Weighted cluster bounds for the Hubbard model on the zigzag ladder at n = 3/2

Spin-½ electrons move on an infinite one-dimensional lattice. The bonds are of two types:
  α (first neighbours): j–(j+1)
  β (second neighbours): j–(j+2)
Each site has four bonds.

  H = −Σ_bonds t T_ij + Σ_sites U d_i,

with T_ij = Σ_σ (c†_iσ c_jσ + h.c.), n_i = n_i↑ + n_i↓ and d_i = n_i↑ n_i↓. Here t = 1 and U = 2. There are n = 3/2 electrons per site, and e is the ground-state energy per site. How well do clusters of 2 to 8 sites, and stars, bound e from below?

Bounds are rounded outwards (lower ones down, upper ones up), and levels are rounded down unless marked “about”; a tiny safety margin can shift even round values. Unless stated otherwise, gaps and percentages come from the printed numbers.

Single bonds. Sharing each site's terms equally among its bonds writes H − μ Σ n_i, with μ = 6, as a sum of two-site operators h.
  α, 1 per cell: h = −T_12 + 0.5(d_1 + d_2) − 1.5(n_1 + n_2). Its covalent and even ionic singlets form [[−3, −2], [−2, −2.5]]. With N = 0 to 4 electrons the lowest levels are 0, −2.5, −2.75 − 0.25√65 ≥ −4.7656, −5 and −5.
  β, 1 per cell: the same h as α.
A cell has ⟨Σ n_i⟩ = 1.5, so e ≥ −5 − 5 + 6 × 1.5 = −1.0000.

Stars. Give each site its own terms, with μ = 2.8, and half of each of its bonds. Its neighbours then enter through a single orbital 2, with hopping ½√(Σt²).
  Σt² = 4 × 1², so h = −T_12 + 2 d_1 − 2.8 n_1, with lowest levels 0, −1.4 − 0.2√74 ≥ −3.1205, −4.8343, −3.2 − 0.2√29 ≥ −4.2771 and −3.6 for N = 0 to 4.
So e ≥ −4.8343 + 2.8 × 1.5 = −0.6343.

Upper bounds come from trial states. Uncorrelated sites, filled at random so as to minimize just the on-site terms, have energy 1. A Hartree–Fock state with no appreciable local spins and about equal densities on all sites gives e ≤ 0.0929. Matrix-product states of bond dimension 16, 40 and 100 give e ≤ 0.0965, 0.0723 and 0.0648. A gap is the distance from a lower bound to 0.0648, relative to the energy 1 − 0.0648 = 0.9352 gained over the uncorrelated sites.

Anderson's clusters. Averaging a ground state over the lattice's symmetries keeps its energy and gives equivalent terms equal means. So if a cluster operator h has the same total coefficient, for each type of term, as one cell of H − μ Σ n_i, then e − 1.5μ = ⟨h⟩, which is at least the lowest level λ of h over all sectors of particle number and Sᶻ. Each bound has its own best μ, and a cluster's means refer to a mixture of the lowest states of h with the right density. The table gives the lower bound on e when each total is shared equally, and when the shares are optimized.
row | sites | shape | bonds | largest sector | equal weights | optimized | gap | seconds
(a) | 0 1 2 | triangle | 2α 1β | 9 | −0.3489 | −0.1251 | 20% | <0.1
(b) | 0 1 2 3 | two triangles | 3α 2β | 36 | −0.2694 | −0.0982 | 17% | <0.1
(c) | 0 1 2 3 4 | three triangles | 4α 3β | 100 | −0.1194 | −0.0574 | 13% | 0.2
(d) | 0 1 2 3 4 5 | four triangles | 5α 4β | 400 | −0.1274 | −0.0427 | 11% | 0.4
(e) | 0 1 2 3 4 5 6 | five triangles | 6α 5β | 1225 | −0.1044 | −0.0321 | 10% | 1
(f) | 0 1 2 3 4 5 6 7 | six triangles | 7α 6β | 4900 | −0.0976 | −0.0141 | 8.4% | 9
With equal weights (d) loses to some smaller cluster. Optimized, (c) with 5 sites beats every equal-weight row.

Number the sites as listed, from 1. Row (a) has bonds α 12 23, β 13. Its optimized weights, at μ = 4.25, round to
  h = −(T_12 + T_23)/2 − T_13 + 1.08(d_1 + d_3)/2 + 0.92 d_2 − 3.08(n_1 + n_3)/2 − 1.17 n_2.
With 0, 1, 2, … electrons the lowest levels are about 0.00, −2.84, −5.48, −6.22, −6.500, −6.500, −6.500. The proved minimum gives e ≥ −6.5001 + 4.25 × 1.5 = −0.1251.

Row (c) has bonds α 12 23 34 45, β 13 24 35. Its optimized weights, at μ = 3.615, round to
  h = −0.423(T_12 + T_45)/2 − 0.577(T_23 + T_34)/2 − 0.896(T_13 + T_35)/2 − 0.104 T_24 + 0.782(d_1 + d_5)/2 + 0.252(d_2 + d_4)/2 + 0.966 d_3 − 1.384(n_1 + n_5)/2 − 0.591(n_2 + n_4)/2 − 1.64 n_3.
The levels are about 0.00, −2.08, −3.74, −4.47, −5.06, −5.29, −5.472, −5.480, −5.480, −5.42, −5.23. The proved minimum gives e ≥ −5.4799 + 3.615 × 1.5 = −0.0574.

Row (d) has bonds α 12 23 34 45 56, β 13 24 35 46. Its optimized weights, at μ = 3.71, round to
  h = −0.24(T_12 + T_56)/2 − 0.5(T_23 + T_45)/2 − 0.26 T_34 − 0.49(T_13 + T_46)/2 − 0.51(T_24 + T_35)/2 + 0.42(d_1 + d_6)/2 + 0.42(d_2 + d_5)/2 + 1.16(d_3 + d_4)/2 − 0.79(n_1 + n_6)/2 − 0.9(n_2 + n_5)/2 − 2.02(n_3 + n_4)/2.
The levels are about 0.00, −1.57, −3.01, −3.74, −4.40, −4.82, −5.17, −5.43, −5.603, −5.609, −5.604, −5.51, −5.42. The proved minimum gives e ≥ −5.6088 + 3.71 × 1.5 = −0.0438. A separate certificate, not shown, has less rounded coefficients, and its own minimum over all particle numbers gives −0.0427.

Row (e) has bonds α 12 23 34 45 56 67, β 13 24 35 46 57. In its certificate, at μ = 3.77, h is the sum over rows of the coefficient times the average of the operators.
operators | equal share | mean at equal shares (uncertified) | optimized coefficient, rounded
T_ij on α bonds, total −1:
  T_12, T_67 | 1/3 | 0.42 | −0.17
  T_23, T_56 | 1/3 | 0.02 | −0.35
  T_34, T_45 | 1/3 | 0.37 | −0.48
T_ij on β bonds, total −1:
  T_13, T_57 | 2/5 | 0.77 | −0.35
  T_24, T_46 | 2/5 | 1.02 | −0.33
  T_35 | 1/5 | 1.00 | −0.32
d_i, total 2:
  d_1, d_7 | 2/7 | 0.66 | 0.27
  d_2, d_6 | 2/7 | 0.60 | 0.31
  d_3, d_5 | 2/7 | 0.44 | 1.03
  d_4 | 1/7 | 0.39 | 0.39
n_i, total −3.77:
  n_1, n_7 | 2/7 | 1.64 | −0.55
  n_2, n_6 | 2/7 | 1.57 | −0.65
  n_3, n_5 | 2/7 | 1.38 | −1.85
  n_4 | 1/7 | 1.30 | −0.72
The levels are about 0.00, −1.50, −2.87, −3.53, −4.12, −4.60, −4.97, −5.21, −5.44, −5.58, −5.688, −5.691, −5.684, −5.63, −5.54. The proved minimum gives e ≥ −5.6911 + 3.77 × 1.5 = −0.0361. A separate certificate with less rounded coefficients gives −0.0321. Equal weights let ⟨T_12⟩ exceed ⟨T_23⟩ by 0.40, and the optimum brings both to about 0.25.

Reweighting (e) gains 0.0723, or 43% of its gap at equal weights. By the unrounded bounds of separate runs, reweighting only T_ij gives 63% of that gain, only n_i gives 46% and only d_i gives 39%. Reweighting all but T_ij gives 49%, all but n_i gives 82% and all but d_i gives 92%.

The gap 0.0969 of (e) splits among the terms of H by the difference of their uncertified means:
term | coefficient per site | mean in the bound | in the best trial state | part of the gap
T_ij on α bonds | −1 | 0.2547 | 0.2671 | −0.012
T_ij on β bonds | −1 | 0.8461 | 0.7338 | 0.112
d_i | 2 | 0.5344 | 0.5328 | −0.003

Result: −0.0141 ≤ e ≤ 0.0648, a gap of 8.4%. The lower bound comes from row (f), by a separate certificate that is not shown. The best mean-field energy found, 0.0929, is too high by 0.0281 to 0.1070.